The transverse-field Ising model on an 11-site fragment of the face-centred cubic lattice, at Γ = 2

With Pauli matrices on 11 sites, H = C − Γ Σ Xᵢ and C = Σ J ZᵢZⱼ over 18 bonds:
J = 1 on 1–3, 1–8, 1–10, 2–4, 2–9, 2–11, 3–5, 3–8, 3–10, 4–6, 4–9, 4–11, 5–10, 6–11, 7–8, 7–9, 8–10, 9–11
Bound the lowest energy E₀.

Bounds are rounded outwards (lower ones down, upper ones up), and the values g(b) are rounded down before they are summed. Errors come from the printed bounds.

C is least, −10, in 2 configurations, such as {1,2,5,6,8,9} down, which frustrates 1–8, 2–9, 3–10, 4–11. So −10 − 11×2 = −32 ≤ E₀ ≤ −22, the energy with every X = 1. Give each site half of its bonds' energy, of size at most ½Σ|J|. Xᵢ anticommutes with that, so E₀ ≥ −3×√(2² + 1²) − 2×√(2² + 1.5²) − 6×√(2² + 2²) ≥ −28.679. That ignores frustration. Sharing out only 0.8C, and bounding the rest by C's minimum, E₀ ≥ −0.2×10 − 3×√(2² + 0.8²) − 2×√(2² + 1.2²) − 6×√(2² + 1.6²) ≥ −28.495.

No off-diagonal element is positive, so E₀ ≥ min Hψ/ψ over configurations, for any ψ > 0 (Barta). Take ψ = r^(C/2) with r = 0.817. If flipping site i raises C by 2bᵢ, then Hψ/ψ = Σ g(bᵢ) with g(b) = −b/2 − 2×0.817ᵇ, which is at least −2.892 at b = 4, −2.591 at 3, −2.335 at 2, −2.134 at 1, −2 at 0, −1.948 at −1, −1.997 at −2, −2.168 at −3, −2.489 at −4. The worst configuration at each value of C:
C | configurations | down spins of the worst | Hψ/ψ
−10 | 2 | {1,2,5,6,8,9} | 9g(2) + 2g(1) ≥ −25.283
−8 | 28 | {1,5,6,8,9} | g(4) + 6g(2) + g(1) + 2g(0) + g(−1) ≥ −24.984
−6 | 142 | {5,6,8,9} | 2g(4) + 3g(2) + 4g(0) + 2g(−1) ≥ −24.685
−4 | 336 | {1,5,8,9} | g(4) + 5g(2) + g(1) + g(−1) + 3g(−2) ≥ −24.64
−2 | 450 | {5,8,9} | 2g(4) + 2g(2) + 2g(0) + 2g(−1) + 3g(−2) ≥ −24.341
0 | 396 | {1,5,6,8} | 5g(2) + g(1) + g(0) + 2g(−2) + g(−3) + g(−4) ≥ −24.46
2 | 262 | {3,7,10} | 5g(2) + g(1) + 2g(−2) + g(−3) + 2g(−4) ≥ −24.949
4 | 160 | {1,5,8} | 4g(2) + g(1) + g(0) + g(−2) + g(−3) + 3g(−4) ≥ −25.106
6 | 118 | {5,8} | g(4) + g(2) + 3g(0) + g(−1) + g(−2) + g(−3) + 3g(−4) ≥ −24.807
8 | 84 | {1,5} | g(3) + g(2) + 2g(0) + 3g(−2) + g(−3) + 3g(−4) ≥ −24.552
10 | 42 | {3} | g(4) + g(0) + g(−1) + 4g(−2) + g(−3) + 3g(−4) ≥ −24.463
12 | 16 | {1} | g(3) + 6g(−2) + g(−3) + 3g(−4) ≥ −24.208
14 | 6 | {5} | g(2) + 4g(−2) + 2g(−3) + 4g(−4) ≥ −24.615
16 | 4 | {1,3,5,8,10} | g(0) + 3g(−2) + 2g(−3) + 5g(−4) ≥ −24.772
18 | 2 | {} | 3g(−2) + 2g(−3) + 6g(−4) ≥ −25.261
So Barta's bound is E₀ ≥ −25.283.

The eigenvector certifies −23.67606 ≤ E₀ ≤ −23.67605. It has mean X ≈ 0.94, and weight ≈ 0.0095 on the 2 minima of C. Optimized Barta and Rayleigh bounds, with sizes counted after symmetry, and errors from that upper end relative to the 1.67605 that it gains below −22:
  log ψ ∝ C (1 parameter): −25.279 (95.6%) and −23.639 (2.2%)
  a weight per bond (6 parameters): −24.364 (41%) and −23.656 (1.2%)
  + ZᵢZⱼ at distance 2 (11 parameters): −23.895 (13%) and −23.6749 (0.069%)
  + all ZᵢZⱼ (21 parameters): −23.808 (7.9%) and −23.67553 (0.031%)
  + any function of each bᵢ (26 parameters, 0.1 s): −23.702 (1.5%) and −23.67603 (<0.01%)
Minimizing ⟨H⟩ subject only to ⟨O†O⟩ ≥ 0 needs no enumeration. It gives −23.743 (4.0%; 68 moments) with O spanned by 1 and single Paulis, −23.743 (4.0%; 141 moments) with bond ZZ too and −23.67635 (0.018%; 786 moments, 0.5 s) with all bond strings.

The two simple lower bounds at other fields, each retuned, with wC shared out among the sites and the rest bounded by C's minimum:
Γ | w | anticommutation ≥ | r | Barta ≥ | E₀ ≤
0.25 | 0.1 | −12.32 | 0.51 | −10.85 | −10.20
1 | 0.4 | −19.25 | 0.717 | −16.07 | −13.94
3 | 1 | −37.83 | 0.8653 | −35.41 | −34.20
10 | 1 | −111.57 | 0.9531 | −110.84 | −110.41